Density-matrix bounds for quartet CoO as its bond stretches, (13e, 9o)

The bond length is set to r = 1.4, 1.59, 1.9, 2.3 and 2.7 Å. At each point H is the Coulomb Hamiltonian of 13 electrons in the 9 natural orbitals of a ⁴A₂ CASSCF/cc-pVDZ solution, with 11 inner orbitals (7 a₁, 2 b₁, 2 b₂) kept full. This finite model is defined by its integrals in double precision, and its lower bounds say nothing about the continuum.

Orbitals at 1.59 Å (C2v labels; main atomic weights):
1 (a₂): Co 3dδ
2 (b₁), 3 (b₂): π; O 2p 68%, Co 3d 31%
4 (a₁): σ; O 2p 74%, Co 3d 18%
5 (a₁): σ on Co; Co 3d 56%, Co 4s 37%
6 (b₁), 7 (b₂): π*; Co 3d 69%, O 2p 30%
8 (a₁): Co 3dδ
9 (a₁): σ*; Co 4s 48%, Co 3d 22%

E(r) is H's lowest quartet eigenvalue, in millihartree (mEh) from −1456.083 hartree. The correlation energy will mean its depth below Φ, the high-spin determinant of these orbitals with most weight in that state (or the lowest, where none has any). How do the lower bounds hold up along this path, and what do they prove about its shape?

Energy bounds are rounded outwards (lower ones down, upper ones up). The gaps and percentages that follow come from the printed numbers.

⟨H⟩ is linear in the one- and two-electron density matrices (the moments), so its minimum under conditions that every state obeys is a lower bound, here certified in interval arithmetic. The minimizing moments are called the optimum. With annihilators a, occupations n = a†a and their total N, ⟨B†B⟩ ≥ 0 for any linear combination B of monomials aa (D), a†a† (Q) or a†a (G). For aaa (T1) or a†aa (T2), the three-electron terms cancel in ⟨B†B + BB†⟩ ≥ 0. T2′ is ⟨B†B + CC†⟩ ≥ 0, where C is of type a†aa and B adds single annihilators to it. The moments are averaged over the quartet (Ψ's below, too), and obey the sum rules ⟨S²⟩ = 15/4 and ⟨X(N − 13)⟩ = 0 for X = 1 or a†a.

Full CI gives the trial state Ψ (⁴A₂), which is numerically exact, so the gaps below are the lower bounds' own slack.
r | natural occupations | weight of Φ | correlation energy | E ≤
1.4 Å | 1.99 1.94 1.94 1.93 1.90 1.06 1.06 1.00 0.17 | 0.86 | 138 | −100.96
1.59 Å | 1.99 1.89 1.89 1.89 1.78 1.11 1.11 1.01 0.33 | 0.73 | 168 | −167.47
1.9 Å | 1.94 1.86 1.77 1.77 1.54 1.23 1.23 1.04 0.62 | 0.47 | 239 | −159.61
2.3 Å | 2.00 2.00 1.72 1.72 1.28 1.28 1.00 1.00 1.00 | < 0.01 | 531 | −131.56
2.7 Å | 2.00 2.00 1.76 1.76 1.24 1.24 1.00 1.00 1.00 | < 0.01 | 125 | −85.05
At 1.9 Å, 2.3 Å and 2.7 Å, Φ is a poor reference. It may lie well above the Hartree–Fock determinant, which would make the relative gaps there look smaller.

Lower bounds, with each gap as a share of the correlation energy:
r | DQ | DQG | DQG+T1 | DQG+T1+T2′
1.4 Å | −912 (588%) | −132.5 (23%) | −130.4 (21%) | −106.53 (4.0%)
1.59 Å | −1147 (583%) | −206.0 (23%) | −204.1 (22%) | −175.81 (5.0%)
1.9 Å | −1375 (509%) | −208.2 (20%) | −205.6 (19%) | −176.06 (6.9%)
2.3 Å | −1496 (257%) | −171.2 (7.5%) | −170.5 (7.3%) | −145.01 (2.5%)
2.7 Å | −1567 (1186%) | −129.8 (36%) | −126.8 (33%) | −100.34 (12%)
mean seconds | 0.1 | 0.2 | 0.6 | 4.7

Next is the DQG optimum, uncertified. An eigenvalue is the least value of a condition's mean square over B with coefficients of norm 1 (– if above −10⁻⁵). At every point another quartet is so close that the optimum may resemble a mixture of states.
r | DQG gap | largest difference from Ψ's occupations | T1 eigenvalue | T2 eigenvalue | gap closed by T1
1.4 Å | 31.54 | 0.30 | −0.025 | −0.049 | 6.7%
1.59 Å | 38.53 | 0.32 | −0.033 | −0.074 | 4.9%
1.9 Å | 48.59 | 0.37 | −0.034 | −0.094 | 5.4%
2.3 Å | 39.64 | 0.41 | −0.032 | −0.12 | 1.8%
2.7 Å | 44.75 | 0.35 | −0.065 | −0.23 | 6.7%

At 1.59 Å, Ψ has the leading weights |222221110⟩ 0.728, |222201112⟩ 0.052, |222211111⟩ 0.037 (digits are occupations of that point's natural orbitals, in order). The DQG optimum violates T1, for example on orbitals 4 [σ], 5 [σ on Co] and 9 [σ*]. Take B₁ = a₅↓a₅↑a₄↑ and B₂ = a₉↓a₉↑a₄↑ (braces are anticommutators).
rounded mean of | Ψ | DQG
{B₁†, B₁} = n₄↑n₅↑n₅↓ + (1−n₄↑)(1−n₅↑)(1−n₅↓) = 1 − n₄↑ − n₅↑ − n₅↓ + n₄↑n₅↑ + n₄↑n₅↓ + n₅↑n₅↓ | 0.801 | 0.738
{B₂†, B₂} = n₄↑n₉↑n₉↓ + (1−n₄↑)(1−n₉↑)(1−n₉↓) | 0.076 | 0.092
{B₁†, B₂} = [n₄↑ + (1−n₄↑)]a†₅↑a†₅↓a₉↓a₉↑ = a†₅↑a†₅↓a₉↓a₉↑ | −0.214 | −0.278
In the last column the cross term's size exceeds the Cauchy–Schwarz limit √(0.738×0.092) = 0.261. For B = B₁ + 3B₂, ⟨B†B + BB†⟩ = 0.738 + 9×0.092 − 6×0.278 = −0.102, against 0.201 in Ψ. Alone, this 2×2 block gains next to nothing.

That optimum also violates T2, for example on orbitals 5 [σ on Co], 8 [Co 3dδ] and 9 [σ*]. Take B₁ = a†₈↓a₉↑a₅↓ and B₂ = a†₈↑a₉↑a₅↑.
rounded mean of | Ψ | DQG
{B₁†, B₁} = n₅↓(1−n₈↓)n₉↑ + (1−n₅↓)n₈↓(1−n₉↑) = n₈↓ − n₅↓n₈↓ + n₅↓n₉↑ − n₈↓n₉↑ | 0.038 | 0.025
{B₂†, B₂} = n₅↑(1−n₈↑)n₉↑ + (1−n₅↑)n₈↑(1−n₉↑) | 0.056 | 0.012
{B₁†, B₂} = −[n₉↑ + (1−n₉↑)]a†₅↓a†₈↑a₈↓a₅↑ = −a†₅↓a†₈↑a₈↓a₅↑ | 0.001 | −0.030
In the last column the cross term's size exceeds the Cauchy–Schwarz limit √(0.025×0.012) = 0.017. For B = B₁ + B₂, ⟨B†B + BB†⟩ = 0.025 + 0.012 − 2×0.030 = −0.023, against 0.096 in Ψ. Alone, this 2×2 block gains next to nothing.

At 1.9 Å, where the DQG gap is largest in mEh, Ψ has the leading weights |222221110⟩ 0.469, |222211111⟩ 0.084, |222201112⟩ 0.063. The DQG optimum violates T1, for example on orbitals 2 [σ], 5 [σ on Co] and 9 [σ*]. Take B₁ = a₅↓a₅↑a₂↑, B₂ = a₉↓a₅↑a₂↑, B₃ = a₉↑a₅↓a₂↑ and B₄ = a₉↓a₉↑a₂↑.
rounded mean of | Ψ | DQG
{B₁†, B₁} = n₂↑n₅↑n₅↓ + (1−n₂↑)(1−n₅↑)(1−n₅↓) = 1 − n₂↑ − n₅↑ − n₅↓ + n₂↑n₅↑ + n₂↑n₅↓ + n₅↑n₅↓ | 0.602 | 0.507
{B₂†, B₂} = n₂↑n₅↑n₉↓ + (1−n₂↑)(1−n₅↑)(1−n₉↓) | 0.105 | 0.141
{B₃†, B₃} = n₂↑n₅↓n₉↑ + (1−n₂↑)(1−n₅↓)(1−n₉↑) | 0.072 | 0.128
{B₄†, B₄} = n₂↑n₉↑n₉↓ + (1−n₂↑)(1−n₉↑)(1−n₉↓) | 0.134 | 0.085
{B₁†, B₂} = [n₂↑n₅↑ − (1−n₂↑)(1−n₅↑)]a†₅↓a₉↓ = −(1 − n₂↑ − n₅↑)a†₅↓a₉↓ | −0.067 | −0.009
{B₁†, B₃} = −[n₂↑n₅↓ − (1−n₂↑)(1−n₅↓)]a†₅↑a₉↑ = (1 − n₂↑ − n₅↓)a†₅↑a₉↑ | 0.047 | −0.005
{B₁†, B₄} = [n₂↑ + (1−n₂↑)]a†₅↑a†₅↓a₉↓a₉↑ = a†₅↑a†₅↓a₉↓a₉↑ | −0.229 | −0.170
{B₂†, B₃} = [n₂↑ + (1−n₂↑)]a†₅↑a†₉↓a₉↑a₅↓ = a†₅↑a†₉↓a₉↑a₅↓ | −0.001 | 0.031
{B₂†, B₄} = [n₂↑n₉↓ − (1−n₂↑)(1−n₉↓)]a†₅↑a₉↑ = −(1 − n₂↑ − n₉↓)a†₅↑a₉↑ | 0.071 | 0.057
{B₃†, B₄} = −[n₂↑n₉↑ − (1−n₂↑)(1−n₉↑)]a†₅↓a₉↓ = (1 − n₂↑ − n₉↑)a†₅↓a₉↓ | −0.051 | −0.043
For B = B₁ − B₂ + B₃ + 3B₄, the last column gives ⟨B†B + BB†⟩ = 0.507 + 0.141 + 0.128 + 9×0.085 + 2×0.009 − 2×0.005 − 6×0.170 − 2×0.031 − 6×0.057 − 6×0.043 = −0.133, against 0.109 in Ψ. Alone, this 4×4 block gives E ≥ −208.0, closing 0.4% of the gap.

That optimum also violates T2, for example on orbitals 1 [Co 3dδ], 3 [π], 5 [σ on Co], 6 [π*] and 8 [Co 3dδ]. Take B₁ = a†₁↓a₈↑a₁↑, B₂ = a†₃↓a₆↑a₅↑, B₃ = a†₃↓a₅↑a₃↑ and B₄ = a†₃↓a₈↑a₃↑, with {B₁†, B₂} = {B₁†, B₃} = 0.
rounded mean of | Ψ | DQG
{B₁†, B₁} = n₁↑(1−n₁↓)n₈↑ + (1−n₁↑)n₁↓(1−n₈↑) = n₁↓ − n₁↑n₁↓ + n₁↑n₈↑ − n₁↓n₈↑ | 0.0310 | 0.2217
{B₂†, B₂} = (1−n₃↓)n₅↑n₆↑ + n₃↓(1−n₅↑)(1−n₆↑) | 0.1542 | 0.1601
{B₃†, B₃} = n₃↑(1−n₃↓)n₅↑ + (1−n₃↑)n₃↓(1−n₅↑) | 0.1230 | 0.0461
{B₄†, B₄} = n₃↑(1−n₃↓)n₈↑ + (1−n₃↑)n₃↓(1−n₈↑) | 0.1484 | 0.0251
{B₁†, B₄} = [n₈↑ + (1−n₈↑)]a†₁↑a†₃↓a₃↑a₁↓ = a†₁↑a†₃↓a₃↑a₁↓ | 0.0044 | −0.0315
{B₂†, B₃} = −[(1−n₃↓)n₅↑ − n₃↓(1−n₅↑)]a†₆↑a₃↑ = (n₃↓ − n₅↑)a†₆↑a₃↑ | −0.0079 | −0.0494
{B₂†, B₄} = [(1−n₃↓) + n₃↓]a†₅↑a†₆↑a₈↑a₃↑ = a†₅↑a†₆↑a₈↑a₃↑ | −0.0008 | −0.0054
{B₃†, B₄} = [n₃↑(1−n₃↓) − (1−n₃↑)n₃↓]a†₅↑a₈↑ = (n₃↑ − n₃↓)a†₅↑a₈↑ | 0.0016 | 0.0291
For B = B₁ − B₂ − 4B₃ + 5B₄, the last column gives ⟨B†B + BB†⟩ = 0.2217 + 0.1601 + 16×0.0461 + 25×0.0251 − 10×0.0315 − 8×0.0494 + 10×0.0054 − 40×0.0291 = −0.0733, against 5.7880 in Ψ. Alone, this 4×4 block gains next to nothing.

At 2.7 Å, Ψ has the leading weights |222211111⟩ 0.753, |221122111⟩ 0.243, |212211211⟩ 0.0016. The DQG optimum violates T1, for example on orbitals 2 [O 2pσ], 7 [Co 4sσ] and 8 [Co 3d]. Take B₁ = a₈↑a₇↓a₂↑ and B₂ = a₇↓a₇↑a₂↑.
rounded mean of | Ψ | DQG
{B₁†, B₁} = n₂↑n₇↓n₈↑ + (1−n₂↑)(1−n₇↓)(1−n₈↑) = 1 − n₂↑ − n₇↓ − n₈↑ + n₂↑n₇↓ + n₂↑n₈↑ + n₇↓n₈↑ | 0.168 | 0.250
{B₂†, B₂} = n₂↑n₇↑n₇↓ + (1−n₂↑)(1−n₇↑)(1−n₇↓) | 0.002 | −0.004
{B₁†, B₂} = −[n₂↑n₇↓ − (1−n₂↑)(1−n₇↓)]a†₈↑a₇↑ = (1 − n₂↑ − n₇↓)a†₈↑a₇↑ | −0.001 | −0.055
The last column's −0.004 for B₂ is already impossible, and the cross term makes it worse. For B = B₁ + 3B₂, ⟨B†B + BB†⟩ = 0.250 − 9×0.004 − 6×0.055 = −0.116, against 0.180 in Ψ. Alone, this 2×2 block, the better of two tried, gives E ≥ −129.5, closing 0.7% of the gap.

One point's lower bound and another's upper bound enclose E(2.7 Å) − E(1.59 Å), which the trial energies put at 82.42.
conditions | at least | at most | width over that
DQG | −129.8 − (−167.47) = 37.67 | −85.05 − (−206.0) = 120.95 | 101%
DQG+T1 | −126.8 − (−167.47) = 40.67 | −85.05 − (−204.1) = 119.05 | 95%
DQG+T1+T2′ | −100.34 − (−167.47) = 67.13 | −85.05 − (−175.81) = 90.76 | 29%
Even the last rung cannot show that 1.59 Å is lower than 1.9 Å.